Two qubits with YY coupling, and one mode with transverse coupling

With Pauli matrices X, Y, Z and an untruncated oscillator a, in units of a's quantum,
H = Z₁ + Z₂ + 0.5Y₁Y₂ + a†a + 0.6X₂(a + a†).
Bound the ground energy E from below, by sums of squares and by constraints on the ground state's moments.

Bounds are rounded outwards (lower ones down, upper ones up). Gaps and percentages come from the printed numbers, unless stated otherwise.

H is real and commutes with Z₁Z₂(−1)^(a†a). A Ritz state with up to 8 quanta gives E ≤ −2.18792855, which is S ≈ 0.126 below the uncoupled level at −2.062. Dropping the square A†A with A = 0.6X₂ + a leaves −0.36 + Z₁ + Z₂ + 0.5Y₁Y₂, so E ≥ −2.4216, a gap of 1.9 S.

Any other squares A†A may be dropped too, if what remains acts on the qubits alone. Letting A combine a, a† and qubit operators of the same symmetry gives −2.1961, closing 97% of that gap. Further terms in A, the best pair first, with the runners-up in brackets:
Z₁Z₂a and Z₁Z₂a†: −2.18852, 99.7% closed (in their place, the pair with Z₂a would reach about −2.18853 and that with X₁X₂a −2.19428).

Pruned and rounded, such a certificate is H = R + Σ Qᵢⱼvᵢ†vⱼ, with Q positive semidefinite and given by its lower triangle:
v = (X₂, iY₂, iY₁Z₂, a, a†),
Q = [0.626; −0.5, 0.436; 0.132, −0.115, 0.031; 0.411, −0.18, 0.047, 0.918; 0.189, −0.18, 0.047, 0, 0.082].
Expanding reproduces H's terms with oscillators, here up to adjoints:
X₂a: 0.411 + 0.189 = 0.6
a†a: 0.918 + 0.082 = 1
iY₂a: 0.18 − 0.18 = 0
iY₁Z₂a: −0.047 + 0.047 = 0
What remains is R = −1.175 + Z₁ + 0.236Y₁Y₂, whose lowest eigenvalue gives E ≥ −2.203. This short version closes 94% of the first gap.

Allowing every A that is linear in the oscillator is the same as minimizing ⟨H⟩ over moments of degree 2 with all ⟨A†A⟩ ≥ 0, and gives −2.18838. An eigenstate also has ⟨[H, O]⟩ = 0, which that optimum violates. Of the most violated cases, these four gain most, with shares from unrounded bounds:
[H, X₁X₂a²] = −1.2X₁a − 2X₁X₂a² + 2i(X₁Y₂a² + Y₁X₂a²) has the mean −0.039. Imposed alone, it closes 51% of what is left.
[H, iY₁X₂a†a] = 0.6i(Y₁a − Y₁a†) + Z₂a†a + 2(X₁X₂a†a − Y₁Y₂a†a) has the mean 0.011. Imposed alone, it closes 45% of what is left.
[H, iY₁X₂a²] = −1.2iY₁a + Z₂a² + 2(X₁X₂a² − Y₁Y₂a²) − 2iY₁X₂a² has the mean 0.033. Imposed alone, it closes 44% of what is left.
[H, X₁a] = −0.6X₁X₂ − X₁a + 2iY₁a − iZ₁Y₂a has the mean 0.0085. Imposed alone, it closes 6.8% of what is left.
A ground state has ⟨O†[H, O]⟩ ≥ 0 as well, since O cannot lower its energy. One case limits the fourth moment:
O = a²: ⟨1.2X₂a†²a + 2a†²a²⟩ ≤ 0.

In the table O runs over the products whose commutator fits the degree, and ⟨Oᵢ†[H, Oⱼ]⟩ is a positive matrix.
constraints | moments | lower bound | gap/S | time
degree 2: squares | 27 | −2.18838 | 0.0036 | 9 ms
and [H, O] | 27 | −2.187959 | 2.4e-4 | 10 ms
and O†[H, O] | 27 | −2.18792856* | 7.9e-8 | 30 ms
degree 4: squares alone | 65 | −2.18838 | 0.0036 | 30 ms
and O†[H, O] for O = a² | 65 | −2.1879302 | 1.3e-5 | 20 ms
and [H, O] | 65 | −2.18792867 | 9.5e-7 | 30 ms
and O†[H, O] | 65 | −2.18792856* | 7.9e-8 | 60 ms
*Proved, but the solver was too inaccurate to tell whether these constraints give more.
Squares of degree 4 alone gain nothing, as their quartic terms cannot cancel. The solver's residuals are bounded with the ground state's ‖aᵏψ‖ ≤ 0.6ᵏ, which follows from taking those powers for O. Maximizing ⟨H⟩ under the last row's constraints gives E ≤ −2.1879285 with no trial state.

With ⟨H⟩ held below the Ritz bound, the sixth row encloses these moments of the equal mixture of ground states:
moment | first row's optimum (uncertified) | proved
⟨Z₁⟩ | −0.974 | [−0.9738, −0.9737]
⟨Z₂⟩ | −0.886 | [−0.8868, −0.8867]
⟨Y₁Y₂⟩ | −0.225 | [−0.2257, −0.2256]
⟨X₂a⟩ | −0.233 | [−0.2300, −0.2299]
⟨a²⟩ | 0.140 | [0.1379, 0.1380]
⟨a†a⟩ | 0.063 | [0.0613, 0.0614]